Which solvable potential comes closest to a hypernuclear Woods–Saxon well?

In the continuum in three dimensions, H = −18∇² + V(r), in MeV and fm, with V(r) = −28/(1 + e^((r − 3.75)/0.625)). With n radial nodes, bound the levels (n = 0, ℓ = 0), (n = 0, ℓ = 1) and (n = 0, ℓ = 2) by pointwise comparison with solvable potentials. Errors, in brackets, are relative to the binding energy.

Bounds are rounded outwards (lower ones down, upper ones up). Errors and the gap come from the printed numbers.

Let U be V plus the centrifugal term. If U − W ≥ c everywhere, min–max puts each level above c plus W's level, and U − W ≤ c puts it below. Each c is proved in interval arithmetic, for rounded parameters. Only some of the forms tried are listed. On each side the last is the best, leaving aside any that barely improves on a simpler one. Errors are measured from the middle of the node count's interval.

For n = 0, ℓ = 0, U = −28/(1 + e^((r − 3.75)/0.625)), and a validated node count gives −17.06 < E < −17.05.
- The Coulomb form, W = 18[s(s − 1)/r² − b/r], has the level 18[−b²/(2n + 2s)²]. With s = 1 and b = 0.903: W = −16.254/r and U − W ≥ −18.46, tightest at r ≈ 2.2. Adding 18[−(0.903/2)²] ≈ −3.67 gives E ≥ −22.2 (30%).
- The Pöschl–Teller form, W = 18[α²s(s − 1)/sinh²(αr) − α²b(b + 1) sech²(αr)], has the level 18[−α²(b − s − 2n)²] if b > s + 2n. With α = 0.2, s = 1 and b = 6.11: W = −31.278312 sech²(0.2r) and U − W ≥ −0.07, tightest at r ≈ 2.5 and ∞. Adding 18[−(0.2·5.11)²] ≈ −18.80 gives E ≥ −18.9 (11%).
- From below, the search found no gain from moving s away from 1 in the Coulomb form.
- The oscillator form, W = 18[s(s − 1)/r² + b²r²], has the level 18[b(4n + 2s + 1)]. With s = 1 and b = 0.244: W = 1.071648r² and U − W ≤ −27.92, tightest at r ≈ 0 and 4.3. Adding 18[0.244·3] ≈ 13.18 gives E ≤ −14.7 (14%).
- Pseudoharmonic, with s = 1.14 and b = 0.263: W = 2.8728/r² + 1.245042r² and U − W ≤ −31.25, tightest at r ≈ 1.3 and 4.1. Adding 18[0.263·3.28] ≈ 15.53 gives E ≤ −15.7 (7.9%).
The gap is 19%. This is how far the two best curves lie from U:
r | 0.64 | 1.3 | 2.2 | 3.3 | 4.5
probability inside r | 2% | 15% | 48% | 85% | 98%
Pöschl–Teller, below | 3.03 | 1.87 | 0.16 | 2.05 | 8.82
pseudoharmonic, above | 4.08 | 0.01 | 1.21 | 1.41 | 0.59

For n = 0, ℓ = 1, U = −28/(1 + e^((r − 3.75)/0.625)) + 36/r², and a validated node count gives −8.452 < E < −8.451.
- Coulomb, with s = 2 and b = 2.88: W = 36/r² − 51.84/r and U − W ≥ −4.461, tightest at r ≈ 2.8. Adding 18[−(2.88/4)²] ≈ −9.331 gives E ≥ −13.80 (63%).
- Pöschl–Teller, with α = 0.26, s = 2 and b = 4.98: W = 2.4336/sinh²(0.26r) − 36.23679072 sech²(0.26r) and U − W ≥ −0.047, tightest at r ≈ 2.9 and ∞. Adding 18[−(0.26·2.98)²] ≈ −10.806 gives E ≥ −10.86 (28%).
- The Morse form, W = 18[α²b²(e^(−2α(r − s)) − 2e^(−α(r − s)))], has the level 18[−α²(b − n − ½)²] if b > n + ½, on the whole line, which only lowers it. With α = 0.6, s = 2.3 and b = 1.74: W = 19.618848[e^(−1.2(r − 2.3)) − 2e^(−0.6(r − 2.3))] and U − W ≥ −0.208, tightest at r ≈ 1.1 and 3.0. Adding 18[−(0.6·1.24)²] ≈ −9.964 gives E ≥ −10.18 (20%).
- Kratzer, with s = 4.93 and b = 16.4: W = 348.7482/r² − 295.2/r and U − W ≤ 43.752, tightest at r ≈ 2.3 and 4.6. Adding 18[−(16.4/9.86)²] ≈ −49.797 gives E ≤ −6.04 (29%).
- Pseudoharmonic, with s = 2.22 and b = 0.285: W = 48.7512/r² + 1.46205r² and U − W ≤ −35.403, tightest at r ≈ 1.9 and 3.9. Adding 18[0.285·5.44] ≈ 27.907 gives E ≤ −7.49 (11%).

For n = 0, ℓ = 2, U = −28/(1 + e^((r − 3.75)/0.625)) + 108/r², and a validated node count gives −0.09007 < E < −0.09006.
- The search found no useful lower bound of this kind.
- Pseudoharmonic, with s = 72 and b = 0.00316: W = 92016/r² + 0.0001797408r² and U − W ≤ −8.12886, tightest at r ≈ 150. Adding 18[0.00316·145] ≈ 8.2476 gives E ≤ 0.119 (232%).

By these comparisons, the step from (n = 0, ℓ = 0) up to (n = 0, ℓ = 1) is between 5.5 and 11.5.